How much do the electrons of Dy³¹⁺ repel?

Dy³¹⁺ (bromine-like dysprosium) has 35 electrons and a fixed nucleus, with H = Σᵢ(−½∇ᵢ² − 66/rᵢ) + W (continuum, nonrelativistic, atomic units), where W sums 1/rᵢⱼ over 595 pairs. Bound ⟨W⟩ and ⟨Σ1/rᵢ⟩ in an exact ground state, of energy E.

Bounds are rounded outwards (lower ones down, upper ones up). The gap and percentages come from the printed numbers.

The Hartree–Fock determinant [Ar] 3d¹⁰ 4s² 4p⁵ ²P° gives E ≤ −11136. So for any number t, a lower bound L on H + tW gives, in the ground state, t⟨W⟩ ≥ L − E ≥ L + 11136. Smearing the 35 electrons to Gaussians of width s lowers their repulsion, and their difference from a screening charge (charges q shaped like exp(−r²/a²)) has a positive Coulomb energy. Dropping that square gives Onsager's inequality W ≥ Σᵢu(rᵢ) − D, with u(r) = maxₛ[Σq erf(r/√(a² + s²))/r − 1/(√(2π)s)] and D = ΣΣqq′/√(π(a² + a′²)). That leaves independent electrons, whose lowest levels we add up. At t = 0, (q, a) = (1.7, 0.022), (5.8, 0.063), (16.9, 0.17), (10.6, 0.41) gives D ≤ 2683.11 (the unrounded sum of self-energies near 52.4, 213, 670, 109 and cross terms near 167, 189, 49.5, 610, 167, 455). At a few radii, with one term for each Gaussian and the smeared electron's self-energy last, adding the terms as rounded:

r | best s | u(r) | screened charge 66 − ru
0.01 | 0.015 | 69 + 100 + 112 + 29 − 27 = 283 | 63.2
0.02 | 0.017 | 59 + 97 + 111 + 29 − 23 = 273 | 60.5
0.05 | 0.027 | 32.6 + 80.9 + 107.7 + 29.0 − 14.8 = 235.4 | 54.2
0.1 | 0.042 | 17.0 + 54.4 + 98.1 + 28.5 − 9.5 = 188.5 | 47.2
0.2 | 0.070 | 8.5 + 28.9 + 74.0 + 26.7 − 5.7 = 132.4 | 39.5
0.5 | 0.19 | 3.40 + 11.60 + 33.61 + 18.71 − 2.10 = 65.22 | 33.4
1 | 0.42 | 1.70 + 5.79 + 16.87 + 10.43 − 0.95 = 33.84 | 32.2

Lower bounds on the filled levels of −½∇² − 66/r + u are 1s² −1909.58, 2s² −346.93, 2p⁶ −334.11, 3s² −110.74, 3p⁶ −104.88, 3d¹⁰ −93.82, 4s² −50.41, 4p⁵ −47.90, so E ≥ −8646.96 − 2683.11 ≥ −11331. That gap, 195 or 1.8% of the upper bound's size, gets divided by t, so t can't be small, while a large t distorts the atom.

The ground state's kinetic energy is |E| (virial theorem), so rescaling it gives the sharper 2|E| − t⟨W⟩ ≤ 2√(|E||L|). As |E| − √(|E||L|) grows with |E| here, 11136 may stand for |E|. The table shows both versions.

t | L | ⟨W⟩, plain | ⟨W⟩, rescaled
−1 | −14021 | ≤ 2885 | ≤ 2720
−0.95 | −13874 | ≤ 2883 | ≤ 2724
−0.7 | −13156 | ≤ 2886 | ≤ 2766
−0.5 | −12606 | ≤ 2940 | ≤ 2849
−0.2 | −11823 | ≤ 3435 | ≤ 3384
0.15 | −10976 | ≥ 1066 | ≥ 1070
0.3 | −10636 | ≥ 1666 | ≥ 1685
0.5 | −10203 | ≥ 1866 | ≥ 1906
0.7 | −9797 | ≥ 1912 | ≥ 1974
1 | −9242 | ≥ 1894 | ≥ 1982
1.5 | −8530 | ≥ 1737 | ≥ 1852

At t = −1, the repulsion is gone, and L = −66²(2/2 + 8/8 + 18/18 + 7/32). Hence ⟨W⟩ ≤ 2(11136 − √(11136 × 14021))/(−1) ≤ 2720.

At t = 1, with u and D multiplied by 2, (q, a) = (2.1, 0.025), (6.8, 0.077), (17.3, 0.25), (8.2, 0.91) gives 2D ≤ 3893.05 (the unrounded sum of self-energies near 141, 479, 955, 59.0 and cross terms near 398, 326, 42.7, 1015, 138, 339) and, per electron, the lower bounds 1s² −1729.77, 2s² −220.12, 2p⁶ −199.22, 3s² −28.25, 3p⁶ −20.75, 3d¹⁰ −7.03, 4s² −1.11, 5 at the edge of the continuum −0.01, so H + tW ≥ −5348.67 − 3893.05 ≥ −9242. Hence ⟨W⟩ ≥ 2(11136 − √(11136 × 9242))/1 ≥ 1982.

So 1982 ≤ ⟨W⟩ ≤ 2720, around the determinant's 2560. The width is 29% of that value and 3.8 times the energy gap, and rescaling removed 24% of the plain interval. The virial theorem also gives 66⟨Σ1/rᵢ⟩ = ⟨W⟩ + 2|E|, so ⟨Σ1/rᵢ⟩ is between (1982 + 22272)/66 ≥ 367 and (2720 + 22662)/66 ≤ 385. The determinant has 2 × 65.5 + 2 × 15.3 + 6 × 15.3 + 2 × 5.9 + 6 × 5.8 + 10 × 5.7 + 2 × 2.8 + 5 × 2.8 ≈ 377, subshell by subshell. The ratio of repulsion to nuclear attraction, ⟨W⟩/(⟨W⟩ + 2|E|), lies between 0.080 and 0.109.